Cutting a sawtooth ring of 6 triangles into fragments: lower bounds in the Hubbard model

The 12 sites have one orbital each, and the 18 bonds are 1–2–3–4–5–6, 1–6, 1–7, 1–8, 2–7, 2–9, 3–9, 3–10, 4–10, 4–11, 5–11, 5–12, 6–8 and 6–12. The Hamiltonian is H = −t Σ hᵢⱼ + U Σ nᵢ↑nᵢ↓, where hᵢⱼ = Σσ (c†ᵢσ cⱼσ + h.c.) hops along a bond. Here t = 1 and U = 12, so energies are in units of t.

We bound E₀, the lowest energy of this finite lattice model with 10 electrons, using interacting pieces of at most five sites.

Bounds are rounded outwards (lower ones down, upper ones up, after a tiny safety margin that can shift even round values). Gaps and percentages come from the printed numbers.

From above, the best determinant found, which breaks spin symmetry with |n↑ − n↓| up to 0.95, gives −5.777 and a Lanczos vector of spin 0 over 627,264 determinants gives E₀ ≤ −8.595, with a hopping energy of −11.2. For a lower bound, put xᵢ = nᵢ − 1 and qᵢ = xᵢ²/2. Since Σxᵢ = −2, the on-site terms equal 12Σqᵢ − 12, and any multiple μ(Σxᵢ + 2) can be subtracted. If H is cut into pieces, E₀ is at least the sum of their lowest eigenvalues, each taken over all electron numbers N and spins S (Anderson's bound).

Start with the bonds. Each term is shared equally among those of the 18 pieces that contain it. Here μ = −5.4, which leaves a constant of −1.2. Like pieces share a row.

piece | how many | N, S | energy ≥
−h₁₂ + 3(q₁ + q₂) + 1.35(x₁ + x₂) | 6 | 2, 0 | −1.001
−h₁₇ + 3q₁ + 6q₇ + 1.35x₁ + 2.7x₇ | 12 | 2, 0 | −0.807

So E₀ ≥ −1.2 − 6×1.001 − 12×0.807 = −16.890. The pieces' ground states disagree: ⟨q₁⟩ is 0.074 in {1, 7} but 0.100 in {1, 6} (the symmetry-averaged trial state has 0.131). Moving a little of a term to the piece where it contributes the higher energy raises the sum.

The next table tunes the shares, then adds a free-electron piece that spans the whole graph (its minimum is −Σ|one-electron levels|), and then lets overlapping pieces trade terms Sᵢ·Sⱼ, xᵢxⱼ and longer hops that cancel in the sum. Each entry has its own tuned μ. A piece that lies inside a larger one is dropped.

pieces | how many | sites in each | equal | tuned | free piece | trades | gap/hopping energy | seconds
bonds | 18 | 2 | −16.73 | −16.54 | −14.60 | −14.60 | 54% | 0.2
stars (a site and its neighbours) | 6 | 5 | −10.73 | −9.73 | −9.73 | −9.44 | 7.5% | 0.7
connected triples | 30 | 3 | −13.76 | −10.94 | −10.94 | −10.89 | 20% | 0.9
triangles | 6 | 3 | −11.00 | −11.00 | −11.00 | −11.00 | 21% | 0.2
connected sets of four | 48 | 4 | −13.08 | −10.25 | −10.25 | −10.15 | 14% | 1.9

For the stars, the three steps remove 47%, 0% and 14% of the equal shares' gap.

Here is a whole certificate on the stars, with the shares from the column “trades” rounded. Here μ = −4.43, which leaves a constant of −3.14. Copies are images under the symmetries of H. A piece's slack is its mean in the symmetry-averaged trial state less its bound.

piece | copies | N, S | energy ≥ | slack
−0.5(h₁₂ + h₂₃) − 0.34(h₁₇ + h₃₉) − 0.66(h₂₇ + h₂₉) + 1.54(q₁ + q₃) + 8.92q₂ + 6(q₇ + q₉) + 0.42(x₁ + x₃) + 3.59x₂ + 2.21(x₇ + x₉) − 1.01(x₁x₇ + x₃x₉) + 1.01(x₂x₇ + x₂x₉) − 0.28(S₁·S₇ + S₃·S₉) + 0.28(S₂·S₇ + S₂·S₉) | 6 | 5, 3/2 | −1.049 | 0.141
0.01(x₇ + x₈ + x₉ + x₁₀ + x₁₁ + x₁₂) | 1 | free | −0.061 | 0.054

So E₀ ≥ −3.14 − 6×1.049 − 0.061 = −9.495. The slacks of all copies add up to 0.900, which is this certificate's gap, and 94% of that lies in the piece on {1, 2, 3, 7, 9} and its images. The best entry in the table of all the cuts gives −9.44 ≤ E₀ ≤ −8.595.